Grand potential of free fermions on the deltoidal trihexagonal lattice with two types of bond at T = 1

The infinite deltoidal trihexagonal lattice has sites A to F in each cell (r₁,r₂). With a bare letter meaning cell 0, the bonds of type 1 are the translates of A–B, A–C, A–F(0,−1), B–D(−1,0), C–D and D–F; those of type 2 are the translates of B–E, B–E(0,−1), C–E, C–E(1,−1), E–F and E–F(−1,0). Spinless fermions hop with the one-particle matrix h, whose elements are −2 on type 1 and −1 on type 2, at zero chemical potential. With Boltzmann's constant 1, bound W = −T ln 2 − Ω, where Ω is the grand potential per site.

Bounds are rounded outwards (lower ones down, upper ones up), and the gaps between them come from the printed numbers.

Over h's eigenvalues ε, Ω = ⟨ε⟩/2 − T⟨ln 2cosh(ε/2T)⟩. So W is the mean of g(x) = ln cosh((1/2)√x) over the spectrum of x = h². As a sum of T ln(1 + x/ν²) over Matsubara frequencies ν, g has derivatives of alternating sign. The largest absolute row sum of h is 6, so x ≤ 36.

Summing the squares in a row of hᵏ gives the diagonal of h²ᵏ.
At A and D, h²: 3×2² = 12; h⁴: 12² + 6×4² = 240; h⁶: 3×40² + 6×12² + 6×4² = 5760; h⁸: 240² + 3×128² + 3×112² + 6×32² + 3×24² + 3×16² + 6×4² = 153120.
At B, C and F, h²: 2×2² + 2×1² = 10; h⁴: 10² + 4×5² + 6×1² = 206; h⁶: 2×40² + 2×23² + 4×12² + 2×10² + 4×4² + 6×1² = 5104; h⁸: 206² + 4×137² + 4×56² + 2×40² + 4×35² + 8×10² + 18×1² = 138974.
At E, h²: 6×1² = 6; h⁴: 6² + 6×4² + 6×1² = 138; h⁶: 6×23² + 6×10² + 18×1² = 3792; h⁸: 138² + 6×112² + 6×46² + 6×24² + 12×4² + 6×2² + 6×1² = 110682.

For k = 0, 1, …, the moments mₖ = ⟨xᵏ⟩ begin 1, 10, 206, 5104, 138974, 4009820, 120286832, 3709822336. The means of (36 − x)xᵏ begin 26, 154, 2312, 44770, 993244, 24066688.

A Gauss, Radau or Lobatto rule replaces the spectrum by a few weighted nodes with the same moments up to order K, fixing none, one or both ends of x's range as nodes. The others are the roots of a polynomial that is orthogonal under the weight which vanishes at those ends. The rule integrates a Hermite interpolant of g, whose remainder has one sign, so rules with a node at 0 give lower bounds and the others upper bounds.
K = 1: Lobatto gives (13/18) g(0) + (5/18) g(36), so W ≥ 0.641.
   Gauss gives g(10), so W ≤ 0.930.
K = 2: Radau gives (53/103) g(0) + (50/103) g(103/5), so W ≥ 0.770.
   Radau gives (338/391) g(77/13) + (53/391) g(36) ≈ 0.5254 + 0.3130, so W ≤ 0.839.
K = 3: Lobatto gives 0.4373 g(0) + 0.48877 g(1156/77) + (239/3232) g(36) ≈ 0 + 0.61816 + 0.17077, so W ≥ 0.788.
   Gauss, from the roots of 53x² − 1522x + 4302, gives 0.6949 g(3.178) + 0.3050796 g(25.53867) ≈ 0.2458 + 0.5613, so W ≤ 0.808.
K = 4: Radau, from the roots of 717x² − 28193x + 214819, gives 0.37516 g(0) + 0.43495 g(10.337) + 0.1899 g(28.98) ≈ 0 + 0.4148 + 0.3804, so W ≥ 0.7952.
   Radau, from the roots of 3033x² − 67331x + 129103, gives 0.6049 g(2.120) + 0.3458 g(20.08) + 0.04926 g(36) ≈ 0.1479 + 0.5390 + 0.1138, so W ≤ 0.8007.
K = 5: Lobatto, from the roots of 387309x² − 12362834x + 73006807, gives 0.3385 g(0) + 0.389994 g(7.82227) + 0.237222 g(24.0975) + 0.034247 g(36) ≈ 0 + 0.298144 + 0.419567 + 0.079088, so W ≥ 0.7967.
   Gauss, from the roots of 34539x³ − 1639960x² + 18442319x − 22878486, gives 0.52783 g(1.4127) + 0.33931 g(15.179) + 0.132857 g(30.8897) ≈ 0.08819 + 0.43261 + 0.27762, so W ≤ 0.7985.

Gaps are relative to the last row's midpoint, W ≈ 0.798, and some odd K are skipped.
K | W ≥ | W ≤ | gap/W
6 | 0.79736 | 0.79788 | 0.065%
7 | 0.79752 | 0.79769 | 0.021%
8 | 0.797580 | 0.797635 | 0.0069%
10 | 0.7976052 | 0.7976112 | 0.00075%
12 | 0.79760755 | 0.79760823 | 8.5×10⁻⁵%
These rules and 20 exact moments took 0.2 s. The high-temperature series begins 5/4 − 103/96 + 319/180 − 1181279/322560 ≈ −1.713, with growing terms from the second on. Over a range of T, K = 8 gives:
T | W ≥ | W ≤
4 | 0.297271 | 0.297272
2 | 0.527992 | 0.527993
1 | 0.797580 | 0.797635
1/2 | 1.0096 | 1.0124
1/4 | 1.134 | 1.152

Now reverse the hopping's sign on the bonds B–E and E–F and their translates.
At A and D, h²: 3×2² = 12; h⁴: 12² + 4×4² = 208; h⁶: 2×36² + 32² + 12² + 4×8² + 3×4² = 4064.
At B and F, h²: 2×2² + 2×1² = 10; h⁴: 10² + 5² + 3×3² + 6×1² = 158; h⁶: 36² + 32² + 15² + 12² + 2×8² + 7² + 6² + 2×4² + 2² + 6×1² = 2944.
At C, h²: 2×2² + 2×1² = 10; h⁴: 10² + 2×5² + 2×3² + 6×1² = 174; h⁶: 2×36² + 23² + 4×8² + 7² + 2×4² + 2×2² + 6×1² = 3472.
At E, h²: 6×1² = 6; h⁴: 6² + 2×4² + 6×1² = 74; h⁶: 23² + 2×15² + 3×7² + 2×6² + 4×2² + 18×1² = 1232.
The moments become 1, 10, 490/3, 3120, 190618/3, 4022740/3, …, first differing at m₂. With the same K for both models, it takes K = 3 to prove that this lowers Ω, by W ≥ 0.834 against the old bound, W ≤ 0.808.